Two qubits with YY coupling, and two modes with transverse coupling

With Pauli matrices X, Y, Z and untruncated oscillators a and b, in units of a's quantum,
H = 0.5(Z₁ + Z₂) − 0.25Y₁Y₂ + a†a + 2b†b + 0.4X₂(a + a†) + (0.3X₁ + 0.15X₂)(b + b†).
Bound the ground energy E from below, by sums of squares and by constraints on the ground state's moments.

Bounds are rounded outwards (lower ones down, upper ones up). Gaps and percentages come from the printed numbers, unless stated otherwise.

H is real and commutes with Z₁Z₂(−1)^(a†a + b†b). A Ritz state with up to 6 quanta gives E ≤ −1.14534668, which is S ≈ 0.115 below the uncoupled level at −1.0308. Dropping the squares A†A with A = 0.4X₂ + a and 2A†A with A = 0.15X₁ + 0.075X₂ + b leaves −0.21625 + 0.5(Z₁ + Z₂) − 0.045X₁X₂ − 0.25Y₁Y₂, so E ≥ −1.2371, a gap of 0.80 S.

Any other squares A†A may be dropped too, if what remains acts on the qubits alone. Letting A combine a, a†, b, b† and qubit operators of the same symmetry gives −1.1490, closing 96% of that gap. Further terms in A, the best pair first, with the runners-up in brackets:
Z₂a and Z₂a†: −1.14569, 99.6% closed (in their place, the pair with Z₁Z₂a would reach about −1.14605 and that with X₁X₂a −1.14827).

Pruned and rounded, such a certificate is H = R + Σ Qᵢⱼvᵢ†vⱼ, with Q positive semidefinite and given by its lower triangle:
v = (X₁, iY₁, X₂, iY₂, a, b, b†, Z₂a, Z₂a†),
Q = [0.27; −0.25, 0.267; 0, 0.063, 0.23; 0.062, −0.125, −0.25, 0.341; 0, 0, 0, 0, 0.001; 0.257, −0.041, 0.137, −0.005, 0, 1.99; 0.043, −0.041, 0.013, −0.005, 0, 0, 0.01; −0.014, −0.033, −0.088, 0.307, 0, 0.004, −0.001, 0.961; 0.014, −0.033, −0.088, 0.093, 0, 0.001, −0.004, 0, 0.038].
Expanding reproduces H's terms with oscillators, for example:
X₂a: 0.307 + 0.093 = 0.4
X₁b: 0.257 + 0.043 = 0.3
X₂b: 0.137 + 0.013 = 0.15
a†a: 0.001 + 0.961 + 0.038 = 1
b†b: 1.99 + 0.01 = 2
iY₂a: 0.088 − 0.088 = 0
iY₁b: 0.041 − 0.041 = 0
iY₂b: 0.005 − 0.005 = 0
X₁Z₂a: −0.014 + 0.014 = 0
iY₁Z₂a: 0.033 − 0.033 = 0
What remains is R = −1.156, so E ≥ −1.156. This short version closes 88% of the first gap.

Allowing every A that is linear in the oscillators is the same as minimizing ⟨H⟩ over moments of degree 2 with all ⟨A†A⟩ ≥ 0, and gives −1.14546. An eigenstate also has ⟨[H, O]⟩ = 0, which that optimum violates. Of the most violated cases, these four gain most, with shares from unrounded bounds:
[H, X₁X₂a²] = −0.8X₁a − 2X₁X₂a² + i(X₁Y₂a² + Y₁X₂a²) has the mean 0.0043. Imposed alone, it closes 2.1% of what is left.
[H, X₁a] = −0.4X₁X₂ − X₁a + iY₁a + 0.5iZ₁Y₂a has the mean −0.0011. Imposed alone, it closes under 1% of what is left.
[H, X₂a] = −0.4 − X₂a + iY₂a + 0.5iY₁Z₂a has the mean 0.0011. Imposed alone, it closes under 1% of what is left.
[H, Z₁X₂a] = −0.4Z₁ − Z₁X₂a + iZ₁Y₂a − 0.6i(Y₁X₂ab + Y₁X₂b†a) has the mean −0.0010. Imposed alone, it closes under 1% of what is left.
A ground state has ⟨O†[H, O]⟩ ≥ 0 as well, since O cannot lower its energy. The cases that limit the fourth moments are
O = a²: ⟨0.8X₂a†²a + 2a†²a²⟩ ≤ 0.
O = ab: ⟨0.3X₁a†b†a + 0.15X₂a†b†a + 0.4X₂a†b†b + 3a†b†ab⟩ ≤ 0.
O = b²: ⟨0.6X₁b†²b + 0.3X₂b†²b + 4b†²b²⟩ ≤ 0.

In the table O runs over the products whose commutator fits the degree, and ⟨Oᵢ†[H, Oⱼ]⟩ is a positive matrix.
constraints | moments | lower bound | gap/S | time
degree 2: squares | 65 | −1.14546 | 9.9e-4 | 10 ms
and [H, O] | 65 | −1.145387 | 3.5e-4 | 20 ms
and O†[H, O] | 65 | −1.145364 | 1.5e-4 | 50 ms
degree 4: squares alone | 291 | −1.14546 | 9.9e-4 | 0.2 s
and O†[H, O] for O = a², ab, b² | 291 | −1.14534684 | 1.4e-6 | 0.2 s
and [H, O] | 291 | −1.14534673 | 4.3e-7 | 0.2 s
and O†[H, O] | 291 | −1.14534669* | 8.7e-8 | 0.6 s
*Proved, but the solver was too inaccurate to tell whether these constraints give more.
Squares of degree 4 alone gain nothing, as their quartic terms cannot cancel. The solver's residuals are bounded with the ground state's ‖aᵏψ‖ ≤ 0.4ᵏ and ‖bᵏψ‖ ≤ 0.225ᵏ, which follow from taking those powers for O. Maximizing ⟨H⟩ under the last row's constraints gives E ≤ −1.1453466 with no trial state.

With ⟨H⟩ held below the Ritz bound, the sixth row encloses these moments of the equal mixture of ground states:
moment | first row's optimum (uncertified) | proved
⟨Z₁⟩ | −0.961 | [−0.9615, −0.9614]
⟨Z₂⟩ | −0.895 | [−0.8951, −0.8950]
⟨Y₁Y₂⟩ | 0.201 | [0.2008, 0.2009]
⟨X₂a⟩ | −0.214 | [−0.2130, −0.2129]
⟨X₁b⟩ | −0.095 | [−0.0948, −0.0947]
⟨X₂b⟩ | −0.043 | [−0.0427, −0.0426]
⟨a²⟩ | 0.086 | [0.0851, 0.0852]
⟨a†a⟩ | 0.048 | [0.0478, 0.0479]
⟨b†b⟩ | 0.013 | [0.0126, 0.0127]